An acceptor in a spherical valence band in an exchange field

The Luttinger parameters are γ₁ = 1 and γ₂ = γ₃ = 0.2. With spin-3/2 matrices J, in effective atomic units, H = 0.75p² − 0.2(p·J)² − J_z − 1/r. Enclose E, the lowest level with F_z = L_z + J_z = 1/2 and odd parity, in the 3D continuum.

Bounds are rounded outwards (lower ones down, upper ones up). Gaps and percentages come from the printed numbers.

The bands' inverse masses are 0.6 and 1.4. At p = 0 the states J_z = 3/2, 1/2, −1/2, −3/2 have energies −1.5, −0.5, 0.5 and 1.5, so the lowest edge is E₀ = −1.5. The kinetic energy is ½p·Gp for a 12×12 matrix G, whose symmetric choice has eigenvalues 0.2 (×4), 1.2 (×6) and 2 (×2). The momenta commute, so 0.4iε_abc J_c can be added to G_ab for free, which makes them 0.6 (×10) and 3 (×2).

The kinetic energy is at least 0.3p², and the sector's lowest Coulomb level has n = 2, so E ≥ −1/(2·0.6·2²) − 1.5 ≥ −1.7084. From above, the trial function r e^(−λr) with nℓ, m, spin = 2p, −1, 3/2 has ⟨H⟩ = 0.54λ² − 0.5λ − 1.5, and λ = 0.46 gives E ≤ −1.6157.

To prove E ≥ ε, show that H − ε has no negative eigenvalue. For a share t of the kinetic energy, write H − ε = [t(p² + λ²)/2 − 1/r] + W. The bracket is diagonal in the Sturmians, which are Coulomb functions with the common exponent λ and ⟨1/r⟩ = 1. Its entries are tλn − 1, with n = radial nodes + ℓ + 1, so only the first few are negative. W is a sum of squares ‖Xψ‖². Projecting each Xψ on a few Sturmians can only lower it, and leaves a finite matrix (Bazley–Fox).

Now every square is projected on n ≤ N + 1 and ℓ ≤ max ℓ + 1. The upper bound is Rayleigh–Ritz's on n ≤ N, with its own λ, and both are checked in interval arithmetic.
N | max ℓ | functions | λ | t | lower | upper | gap/binding | seconds, given λ
2 | 1 | 3 | 0.65 | 0.58 | −1.6247 | −1.6164 | 0.069 | 0.1
3 | 2 | 6 | 0.65 | 0.57 | −1.6223 | −1.6174 | 0.040 | 0.1
4 | 3 | 13 | 0.65 | 0.57 | −1.62135 | −1.62065 | 0.0058 | 0.1
6 | 5 | 31 | 0.65 | 0.57 | −1.621091 | −1.620986 | 8.7e-4 | 0.2
8 | 6 | 53 | 0.65 | 0.57 | −1.621052 | −1.6210310 | 1.7e-4 | 0.1
11 | 7 | 102 | 0.65 | 0.57 | −1.6210407 | −1.62103667 | 3.3e-5 | 0.2
15 | 8 | 162 | 0.65 | 0.57 | −1.62103818 | −1.62103730 | 7.3e-6 | 0.2
21 | 9 | 300 | 0.65 | 0.57 | −1.62103756 | −1.621037379 | 1.5e-6 | 0.4
29 | 11 | 524 | 0.65 | 0.57 | −1.621037422 | −1.621037384 | 3.1e-7 | 1
The binding energy obeys 0.121037384 ≤ E₀ − E ≤ 0.121037422, and relative gaps use its lower end. The earlier lower bound falls short of the best upper one by 72% (heaviest mass).

At N = 11 and ε = −1.6210407, W = ½p·(G − 0.57)p + diag(0.0006282, 1.0006282, 2.0006282, 3.0006282).

Keeping only the lowest angular momenta, at N = 11 and the same λ, with t searched afresh:
max ℓ | its weight in ψ at N = 29 (uncertified) | lower | upper
1 | 0.9798 | −1.6232 | −1.6176
3 | 0.0199 | −1.621099 | −1.620960
5 | 2.8e-4 | −1.6210415 | −1.6210356

The best Ritz function's moments (uncertified), with the first trial's in brackets, are ⟨1/r⟩ ≈ 0.248 (0.230), ⟨r⟩ ≈ 5.10 (5.43), ⟨p²⟩ ≈ 0.254 (0.212), ⟨J_z⟩ ≈ 1.50 (1.50) and ⟨J_z²⟩ ≈ 2.25 (2.25).

Varying the coefficient of −J_z:
coefficient of −J_z | E₀ | binding at least | at most
0 | 0 | 0.19691 | 0.19692
0.5 | −0.75 | 0.12392 | 0.12393
1 | −1.5 | 0.12103 | 0.12104
2 | −3 | 0.11957 | 0.11958
4 | −6 | 0.11883 | 0.11884

The sector's lowest level of H + gJ_z is concave in g, and its slope is the mean ⟨J_z⟩. So the chords between lower bounds at ±g and E ≤ −1.621037384 enclose that mean.
g | lower at g | lower at −g | mean ≥ | ≤
0.3 | −1.172279994 | −2.070365357 | 1.4958 | 1.4978
0.03 | −1.576127308 | −1.665952735 | 1.49700 | 1.49718
0.003 | −1.616546169 | −1.625528727 | 1.497071 | 1.497115